Is there a gap in a chain of 3 species with biased exchange?

Each site of an infinite chain has the states |0⟩, |1⟩, |2⟩, and H = Σhᵢ, where hᵢ acts on 2 consecutive sites as 2P₁ + 2P₂ + P₃, with orthogonal projectors on
P₁: |01⟩ − 2|10⟩
P₂: |02⟩ − 3|20⟩
P₃: |12⟩ − 3|21⟩
Bound Δ, the infimum of the positive spectrum over all finite defects and domain walls between zero-energy states.

All bounds are rounded outwards (lower ones down, upper ones up). The percentage after “at least” comes from the printed bounds, and is rounded down.

The moves conserve the counts N(1) and N(2). Up to period 3, the repeating patterns on which no term acts are 0, 1 and 2.

Upper bounds. H maps a finite defect in such patterns only to other shapes and positions of it, and any positive level among these is at least Δ (z is the Bloch phase per step, tried at ±1). A search of hundreds of defects for low levels gave these examples:
- …000 2 000… only hops, in steps of 1. On it 5H = 10 − 3z − 3z⁻¹. At z = 1 this is 4/5.
- …000 1 000… only hops, in steps of 1. On it 5H = 10 − 4z − 4z⁻¹. At z = 1 this is 2/5.

On 3 sites, h₁+h₂ splits the strings on which it acts into connected classes:
001 010 100 (and 1 more with this spectrum): [[2,−4,0], [−4,10,−4], [0,−4,8]]/5, eigenvalues 0, 6/5, 14/5
002 020 200 (and 1 more with this spectrum): [[1,−3,0], [−3,10,−3], [0,−3,9]]/5, eigenvalues 0, 7/5, 13/5
012 021 102 120 201 210: [[5,−3,−8,0,0,0], [−3,11,0,0,−6,0], [−8,0,18,−6,0,0], [0,0,−6,19,0,−3], [0,−6,0,0,22,−8], [0,0,0,−3,−8,25]]/10, eigenvalues 0, 0.825, 1.39, 1.91, 2.59, …
112 121 211 (and 1 more with this spectrum): [[1,−3,0], [−3,10,−3], [0,−3,9]]/10, eigenvalues 0, 7/10, 13/10

Lower bounds. Let εₘ be the least nonzero level of m consecutive terms with open ends. Terms more than 1 apart commute, so their products are ≥ 0, and ‖h‖ ≤ 2. Squaring the block and adding its translates, as Knabe did, then gives Δ ≥ (mεₘ − 2)/(m − 1). Gosset and Mozgunov's weights j(m + 1 − j) on the terms give (28/27)(ε₆ − 3/14) at m = 6. A semidefinite program also finds a γ for which H² − γH splits into positive m-term pieces and positive distant products, so Δ ≥ γ.
m | largest matrix | εₘ ≥ | in the class of | Knabe | Gosset–Mozgunov | unknowns in the program | γ | seconds
2 | 6 | 7/10 | 112 | none | none | 3 | 0.399999 | 0.03
3 | 12 | 0.5757 | 1112 | none | none | – | not run | 0.01
4 | 30 | 0.5145 | 11112 | 0.0193 | 0.136 | – | not run | 0.02
5 | 90 | 0.4803 | 111112 | 0.100 | 0.212 | – | not run | 0.04
6 | 210 | 0.4594 | 1111112 | 0.151 | 0.254 | – | not run | 0.2

A short certificate, checked exactly, is M = {h₁,h₂} + ΣᵢΣ_P aᵢ(P) g(P) Pᵢ ≥ 0, where h = Σg(P) P:
projector | g | a₁, a₂ | g − Σa
P₁ | 2 | 4/5, 4/5 | 2/5
P₂ | 2 | 2/3, 14/15 | 2/5
P₃ | 1 | 3/10, 3/10 | 2/5
The anticommutators have total weight 1 at distance 1, as in H², and farther terms commute and have products ≥ 0. So the translates of M add up to at most H² − (2/5)H, and Δ ≥ 2/5. On each class of connected states on which a term acts, M is
001 010 100 (and 1 more with this spectrum): [[8,−24,16], [−24,72,−48], [16,−48,32]]/25, eigenvalues 0 (×2), 112/25
002 020 200 (and 1 more with this spectrum): [[14,−51,27], [−51,190,−111], [27,−111,90]]/75, characteristic polynomial x(5625x² − 22050x + 5369), eigenvalues 0, 0.261, 3.66
012 021 102 120 201 210: [[129,−81,−264,144,54,0], [−81,229,72,0,−354,144], [−264,72,632,−474,0,54], [144,0,−474,621,72,−333], [54,−354,0,72,888,−840], [0,144,54,−333,−840,1329]]/300, eigenvalues 0, 0.0130, 0.331, 1.58, 3.76, …
112 121 211 (and 1 more with this spectrum): [[3,−12,9], [−12,48,−36], [9,−36,27]]/100, eigenvalues 0 (×2), 39/50

The certificate meets the last defect's level, so Δ = 2/5 exactly. The level ε₆ exceeds Δ by at least 14%.